Do 6gπ and 6hπ cross in AlH¹³⁺?

An electron in ℝ³ has H = −½Δ − 13/r_A − 1/r_B in atomic units, with A and B fixed R apart. In ξ = (r_A+r_B)/R and η = (r_B−r_A)/R, the level 6gπ has axial angular momentum m = 1, one node in ξ and 3 nodes in η, and 6hπ has m = 1, no node in ξ and 4 nodes in η (the names are those of the united atom). Are their energies E(R) ever equal?

Bounds are rounded outwards (lower ones down, upper ones up). The column "apart by at least" and the percentage come from the printed bounds.

6gπ starts from charge 14's 6g as −49/18 − 0.02894R². 3pπ, 4dπ, 5fπ and 6gπ never cross, so at large R they end at −169/18 (n = 3 on A), −169/32 (n = 4 on A), −169/50 (n = 5 on A) and −169/72 (n = 6 on A), 6gπ with parabolic numbers n₁ = 1, n₂ = 3. There it is about −169/72 − 1/R − 18/(13R²).
6hπ starts from charge 14's 6h as −49/18 − 0.01650R². 2pπ, 3dπ, 4fπ, 5gπ and 6hπ never cross, so at large R they end at −169/8 (n = 2 on A), −169/18 (n = 3 on A), −169/32 (n = 4 on A), −169/50 (n = 5 on A) and −169/72 (n = 6 on A), 6hπ with parabolic numbers n₁ = 0, n₂ = 4. There it is about −169/72 − 1/R − 36/(13R²).
These series put 6gπ lower at small R and 6hπ lower at large R.

With E = −2p²/R², 2r_Ar_B(H−E) is the sum of X = −∂(ξ²−1)∂ + 1/(ξ²−1) + p²(ξ²−1) − 14Rξ on ξ > 1 and Y = −∂(1−η²)∂ + 1/(1−η²) + p²(1−η²) − 12Rη on |η| < 1. 6gπ pairs X's second eigenvalue α with Y's fourth β, and 6hπ the lowest with the fifth. As α + β grows with p and vanishes at the level, a level is above a trial energy exactly when its α + β > 0 there. On Laguerre and Legendre series, X and Y are diagonal plus a sum of squares. Dropping the squares beyond a cut gives exact floors under α and β, and zeroing the coefficients beyond it gives ceilings.
At R = 1.5 and p = 1.765, 6gπ has α ≤ −23.37 and β ≤ 23.33, so α + β ≤ −0.04; 6hπ has α ≥ −32.75 and β ≥ 32.83, so α + β ≥ 0.08. So 6gπ < −2(1.765/1.5)² < 6hπ.
At R = 2 and p = 2.36, 6gπ has α ≥ −25.62 and β ≥ 25.71, so α + β ≥ 0.09; 6hπ has α ≤ −35.11 and β ≤ 35.05, so α + β ≤ −0.06. So 6hπ < −2(2.36/2)² < 6gπ.
Hence they cross between 1.5 and 2. At 2, cuts at N Laguerre and L Legendre terms give:
N | L | 6hπ | 6gπ | apart by at least | time
3 | 6 | [−3.20, −2.55] | [−3.11, −2.54] | overlap | 10 ms
4 | 8 | [−2.846, −2.785] | [−2.794, −2.766] | overlap | 10 ms
5 | 10 | [−2.7923, −2.7919] | [−2.7753, −2.7751] | 0.0166 | 10 ms

Bisecting [1.5, 2], with cuts that enclose each level to 1/30 of their difference before rounding:
R | 6gπ | 6hπ | lower | N, L (each the larger of the two levels')
1.8 | [−2.77881, −2.77880] | [−2.77900, −2.77898] | 6hπ | 6, 11
1.6 | [−2.778, −2.777] | [−2.767, −2.766] | 6gπ | 5, 10
1.7 | [−2.7788, −2.7786] | [−2.7729, −2.7728] | 6gπ | 5, 10
1.75 | [−2.7790, −2.7788] | [−2.7760, −2.7758] | 6gπ | 5, 10
1.78 | [−2.7789, −2.7788] | [−2.7778, −2.7777] | 6gπ | 6, 11
1.79 | [−2.77887, −2.77884] | [−2.77837, −2.77835] | 6gπ | 6, 11
1.795 | [−2.77883, −2.77882] | [−2.77868, −2.77867] | 6gπ | 6, 11
A crossing lies in [1.795, 1.8], a range of 0.28%. The product RE falls as R grows, by the virial theorem, so the energy there is between 1.8×(−2.7789)/1.795 ≥ −2.787 and 1.795×(−2.7788)/1.8 ≤ −2.771, using long cuts for 6gπ's floor at 1.8 and its ceiling at 1.795.

There, uncertified, 6gπ has kinetic energy 2.77, ⟨ξ⟩ = 2.26 and ⟨η⟩ = −0.17 in its eigenfunctions of X and Y, and 6hπ has 2.89, 2.58 and −0.16, so the slopes differ by 0.12/1.80 ≈ 0.067. Both have m = 1, yet the non-crossing rule fails, because α is a further conserved quantity: about −24.7 for 6gπ and −34.1 for 6hπ.

Since RE falls, on a stretch [x, y] the difference 6gπ − 6hπ is at least (y × 6gπ's floor at y − x × 6hπ's ceiling at x)/y:
on [4.77, 5], (4.77×2.73 − 5×2.58)/5 ≥ 0.0244;
on [4.54, 4.77], (4.54×2.75 − 4.77×2.6)/4.77 ≥ 0.0174;
on [4.31, 4.54], (4.31×2.77 − 4.54×2.61)/4.54 ≥ 0.0196;
on [4.08, 4.31], (4.08×2.79 − 4.31×2.62)/4.31 ≥ 0.0211;
on [3.86, 4.08], (3.86×2.81 − 4.08×2.63)/4.08 ≥ 0.0284;
on [3.66, 3.86], (3.66×2.82 − 3.86×2.65)/3.86 ≥ 0.0238;
on [3.48, 3.66], (3.48×2.83 − 3.66×2.66)/3.66 ≥ 0.0308;
on [2, 2.009], (2×2.791 − 2.009×2.775)/2.009 ≥ 0.00349.
With 31 more such stretches, not shown, that excludes a crossing from 2 to 5.